Dicke model of 50 qubits with a diamagnetic term

N = 50 qubits with Pauli matrices X, Y, Z couple to an untruncated mode through q = a + a† and y = ΣXᵢ/√N. In units of a's quantum,
H = a†a + 0.75ΣZᵢ + 0.25q² + 0.4qy.
Enclose the ground energy E over all spin sectors, and ⟨q²⟩.

Bounds and percentage ranges are rounded outwards (lower ends down, upper ends up), and product states' energies are rounded up. Gaps and percentage errors come from the printed numbers.

With |A|² = A†A, a†a = |a − a†|²/4 + q²/4 − 1/2, so the commuting coordinates x = (q, y) have the potential xᵀKx/4, with K = [2, 0.8; 0.8, 0]. The qubits' splitting is Δ = 1.5. If their total spin were an oscillator (Holstein–Primakoff), the squared frequencies would be the eigenvalues of diag(1, 1.5)(K + diag(0, 1.5)), so z² − 4.25z + 3.54 = 0 and z ≈ 1.14, 3.11. The unrounded roots estimate E as (Σ√z − 2.5)/2 − 37.5 ≈ −37.334640. A product state with ⟨X⟩ = 0, and each mode in its best Gaussian state, gives E ≤ −37.292893. Ritz's method on 3321 permutation-symmetric states about it gives E ≤ −37.334583, a gain of C ≈ 0.0417.

From below, subtract |A|²/4 for one operator A on each mode and each qubit, as if the ground state were a Gaussian in x.
For a: A = (a − a†) + 1.371q + 0.283y. Its commutator leaves (1.371 − 1)/2 = 0.1855.
For a qubit: A = −icY + 1.226(X − y/√50) + (0.346q + 1.192y)/√50. Its own X has the weight 1.226 + (1.192 − 1.226)/50 = 1.22532, so c = 1.5/1.22532 ≈ 1.22417 makes the commutator supply 0.75Z. In the sum over the group, Σ(X − y/√N)² = N − y² and its cross terms cancel, so the group costs 50(c² + 1.226²)/4 ≤ 37.520853.
Let W's rows be the linear forms in x that end each A. What is left of K is
K + diag(0, 1.226²) − WᵀW = [0.000643, −0.000425; −0.000425, 0.002123].
That is positive semidefinite, with the nonzero pivots 6.4e-4, 0.0018, so E ≥ 0.1855 − 37.520853 = −37.335353.

With more digits, and with parts of W left out:
restriction | lower bound | gap/C | time
no x in the mode's A (adiabatic) | −38.001 | 16 | 10 ms
W diagonal | −37.681 | 8.3 | 10 ms
no q in the qubits' A | −37.378 | 1.0 | 10 ms
no y in the mode's A | −37.373 | 0.92 | 10 ms
no restriction | −37.334601 | 4.3e-4 | 10 ms
The oscillator estimate is too low by 0.093% to 0.14% of C.

Re-optimized squares give H + 0.01q² ≥ −37.326892 and H − 0.01q² ≥ −37.342405. Subtracting E ≤ −37.334583 and dividing shows 0.7691 ≤ ⟨q²⟩ ≤ 0.7822 in the ground state, where a's vacuum has 1.

With one thing changed, and C taken afresh in each row:
change | product state's energy (⟨X⟩ = 0) | oscillator estimate | E | gap/C
mode–qubit couplings × 0.25 | −37.2928932 | −37.2953298 | [−37.2953299, −37.2953296] | 1.2e-4
× 0.5 | −37.2928932 | −37.3027653 | [−37.3027639, −37.3027625] | 1.4e-4
× 0.75 | −37.2928932 | −37.3156056 | [−37.3155954, −37.3155901] | 2.3e-4
× 1.5 | −37.29289 | −37.39820 | [−37.39788, −37.39770] | 0.0017
× 2 | −37.2928 | −37.5381 | [−37.5341, −37.5313] | 0.012
each N × 4 | −149.7928932 | −149.8346398 | [−149.8346303, −149.8346256] | 1.1e-4
each N × 20 | −749.792893 | −749.834640 | [−749.834656, −749.834636] | 4.8e-4